A sum of squares for a Heisenberg magnet on a graph of six sites and eight bonds

Site i has spin sᵢ and spin vector Sᵢ (ħ = 1). Enclose the lowest eigenvalue E₀ of
  H = 2S₁·S₂ + 3S₁·S₃ + 4S₂·S₃ + 2S₂·S₄ + 3S₃·S₄ + 4S₃·S₅ + 4S₃·S₆ + 3S₅·S₆, with all spins 1/2

The aim is to write the energy as a constant plus squares A†A, whose means cannot be negative. Write [i j] for 4Sᵢ·Sⱼ. For spins ½, [i j]² = 3 − 2[i j] and [i j][j k] + [j k][i j] = 2[i k]. H is unchanged by the site permutations (1 4) and (5 6). Average the ground state over the group that these generate, and write ≃ between operators that then have equal means. Let K = 4H ≃ 4[1 2] + 6[1 3] + 4[2 3] + 8[3 5] + 3[5 6], and take
  A₁ = 9 + 3[1 2] + 3[1 3] − [1 6] + 2[2 3]
    A₁² = 150 + 48[1 2] + 48[1 3] − 20[1 6] + 46[2 3] − 6[2 6] − 6[3 6] − 4[1 6][2 3] ≃ 150 + 48[1 2] + 48[1 3] − 20[1 5] + 46[2 3] − 6[2 5] − 6[3 5] − 4[1 5][2 3]
  A₂ = 3 + [3 5] + [3 6] + [5 6]
    A₂² = 18 + 6[3 5] + 6[3 6] + 6[5 6] ≃ 18 + 12[3 5] + 6[5 6]
  A₃ = [1 5] + [2 3] + [2 5] + [4 5]
    A₃² = 12 − 2[1 5] + 2[1 5][2 3] + 2[1 2] + 2[1 4] − 2[2 3] + 2[3 5] + 2[2 3][4 5] − 2[2 5] + 2[2 4] − 2[4 5] ≃ 12 − 4[1 5] + 4[1 5][2 3] + 4[1 2] + 2[1 4] − 2[2 3] + 2[3 5] − 2[2 5]
  A₄ = 5 + [1 3] + [2 3] + [3 4] + [3 5] + [3 6]
    A₄² = 40 + 8[1 3] + 8[2 3] + 8[3 4] + 8[3 5] + 8[3 6] + 2[1 2] + 2[1 4] + 2[1 5] + 2[1 6] + 2[2 4] + 2[2 5] + 2[2 6] + 2[4 5] + 2[4 6] + 2[5 6] ≃ 40 + 16[1 3] + 8[2 3] + 16[3 5] + 4[1 2] + 2[1 4] + 8[1 5] + 4[2 5] + 2[5 6]
Let W = A₁² + 7A₂² + A₃² + 3A₄², and compare it with the energy term by term:
operator | coefficient in W | in 16K
[1 2] | 48 + 4 + 3·4 = 64 | 64
[1 3] | 48 + 3·16 = 96 | 96
[2 3] | 46 − 2 + 3·8 = 68 | 64
[3 5] | −6 + 7·12 + 2 + 3·16 = 128 | 128
[5 6] | 7·6 + 3·2 = 48 | 48
[1 5] | −20 − 4 + 3·8 = 0 | 0
[2 5] | −6 − 2 + 3·4 = 4 | 0
[1 5][2 3] | −4 + 4 = 0 | 0
[1 4] | 2 + 3·2 = 8 | 0
1 | 150 + 7·18 + 12 + 3·40 = 408 | 0
So 16K ≃ W − 408 − 4[2 3] − 4[2 5] − 8[1 4]. As ⟨W⟩ ≥ 0 and each bracket is −3 or 1, 4E₀ ≥ (−408 − 4 − 4 − 8)/16 = −53/2 = −26.5.

For an upper bound, take the state with
  S₁ + S₄ (spin 1) and S₂ + S₃ (spin 1) coupled to spin 0, with scalar product −2
  the singlet S₅·S₆ = −3/4
In a group of sites at its largest spin p, Sᵢ acts as sᵢ/p times the group's spin, and an inner bond gives sᵢsⱼ. A bond between separate factors of the state gives ⟨Sᵢᶻ⟩⟨Sⱼᶻ⟩. This gives ⟨H⟩ = 2·(−1/2) + 3·(−1/2) + 4·(1/4) + 2·(−1/2) + 3·(−1/2) + 3·(−3/4) = −25/4 = −6.25.

Hence −6.625 ≤ E₀ ≤ −6.25, a gap of 6.0% of the trial energy's depth below the spectrum's mean (at 0). Numerically (uncertified) E₀ ≈ −6.2500, so the lower bound has all of the slack.